One electron on the bare nuclei of C₂H₅ClSi (SMILES C=C([SiH3])Cl)

The 9 nuclei of C₂H₅ClSi are fixed by this idealized Z-matrix, in bohr and degrees:
C1
C2 C1 2.55
Si3 C2 3.55 C1 123
Cl4 C2 3.3 C1 117 Si3 180
H5 C1 2.05 C2 122 Si3 0
H6 C1 2.05 C2 121 Si3 180
H7 Si3 2.8 C2 110 C1 −120
H8 Si3 2.8 C2 110 C1 120
H9 Si3 2.8 C2 110 C1 0
One nonrelativistic electron in ℝ³ has H = −½Δ − Σ Zᵢ/rᵢ in atomic units. We enclose the deepest levels of this ion, C₂H₅ClSi⁴⁷⁺.

Bounds are rounded outwards (lower ones down, upper ones up). Percentages come from the printed numbers.

Near a nucleus Z, the other 8 attract by Φ + U₁ + U₂ + …, where the multipole Uₗ has the angular mean square (Mₗrˡ)²/(2l+1), so M₁ is the field. Its 1s level should be near e = −Z²/2 − Φ. Distances are shown rounded, but all sums use them unrounded.
Si3: Φ = 6/5.38 + 6/3.55 + 17/5.93 + 1/5.71 + 1/7.29 + 3×1/2.8 ≈ 7.054, so e ≈ −105.054. The fields, 0.48 from Cl4, 0.48 from C2, 0.21 from C1, 0.13 from H7 and 4 more, combine to M₁ = 1.01; M₂ = 0.180 and M₃ = 0.075.
Cl4: Φ = 6/5.003 + 6/3.3 + 14/5.93 + 1/6.95 + 1/5.24 + 2×1/6.74 + 1/8.25 ≈ 6.129, so e ≈ −150.629. The fields, 0.55 from C2, 0.40 from Si3, 0.24 from C1, 0.036 from H6 and 4 more, combine to M₁ = 1.19; M₂ = 0.248 and M₃ = 0.059.

Cutting space into disjoint balls and their exterior, with Neumann conditions, lowers every level. For a nucleus alone in a ball of radius d, the slopes of hydrogen's regular s and p solutions at Zd give floors, in units of Z²: Cl (d = 0.9) has its first two levels above −0.501×289 and −0.126×289; Si (d = 1) has its first two levels above −0.501×196 and −0.127×196; C (d = 0.7) has no level under −0.522×36; H (d = 0.6) has no level under −2.557. In Cl4's ball the others attract by at most Σ Z/(distance − 0.9) ≈ 6/4.10 + 6/2.4 + 14/5.03 + 1/6.05 + 1/4.34 + 2×1/5.84 + 1/7.35, which rounds up to 7.7. The exterior's potential is harmonic, so it is lowest on some ball's surface. For each ball, here are that attraction, the floors under its first two levels, and the floor under the potential on its surface.
ball | others | first | second | surface
C1 | 12.2 | −31.0 | – | −20.8
C2 | 16.0 | −34.8 | – | −24.6
Si3 | 9.3 | −107.5 | −34.2 | −23.3
Cl4 | 7.7 | −152.5 | −44.2 | −26.6
H6 (the worst H) | 12.4 | −15.0 | – | −14.1
So at most 2 levels lie under ρ = −44.2, set by Cl4's second level, and the ground energy is at least −152.5, against −1152 for the united atom. The balls tried give no ρ a full hartree above the 1s levels of C, so those aren't enclosed.

With that count, Temple's lower bound lies about σ²/(−44.2 − e) under the energy of a trial function with variance σ². A plain 1s has σ² ≈ M₁²/Z² + 9M₂²/2Z⁴ + 45M₃²/Z⁶. The factor 1 + Σ Uₗ(1/(lZ²) + r/((l+1)Z)), over l ≤ L, cancels those multipoles and gains about 9M₁²/4Z⁴ + 15M₂²/2Z⁶ + 525M₃²/8Z⁸.
Si3: σ² ≈ 1.01²/196 + 0.180²/8537 + 0.075²/167323 ≈ 0.0052, and with every remainder bounded it is at most 0.0052, costing 0.0052/60.9 = 8.5×10⁻⁵. Polarizing gains 6.0×10⁻⁵ + 3.2×10⁻⁸ + 2.5×10⁻¹⁰, and leaves σ² ≤ 4.3×10⁻⁶, 6.2×10⁻⁸, 2.6×10⁻⁸ for L = 1, 2, 3.
Cl4: σ² ≈ 1.19²/289 + 0.248²/18560 + 0.059²/536390 ≈ 0.0049, and with every remainder bounded it is at most 0.0050, costing 0.0050/106 = 4.7×10⁻⁵. Polarizing gains 3.8×10⁻⁵ + 1.9×10⁻⁸ + 3.3×10⁻¹¹, and leaves σ² ≤ 3.6×10⁻⁶, 1.8×10⁻⁸, 1.1×10⁻⁸ for L = 1, 2, 3.

Lehmann's method treats the 2 functions together: if (H−λ)(H−ρ) is negative on the span of m of them, m levels lie between λ and ρ. Terms between sites are bounded by Cauchy–Schwarz. This and Ritz's upper bounds take 0.2 s of interval arithmetic. The table has each level's enclosure without polarization, its widths before rounding as L grows, and the best enclosure.
level | near | L=0 | widths at L=1, 2, 3 | best | width/Φ
1 | Cl4 | [−150.629469, −150.629422] | 3×10⁻⁸, 2×10⁻¹⁰, 1×10⁻¹⁰ | [−150.629460687, −150.629460685] | 3×10⁻⁸%
2 | Si3 | [−105.054020, −105.053934] | 7×10⁻⁸, 1×10⁻⁹, 4×10⁻¹⁰ | [−105.053994258, −105.053994256] | 3×10⁻⁸%

To more digits Si3's e is in [−105.0539350, −105.0539349], so level 2 lies between 5.92×10⁻⁵ and 5.94×10⁻⁵ below it. The balls' −152.5 was 1.2% too low.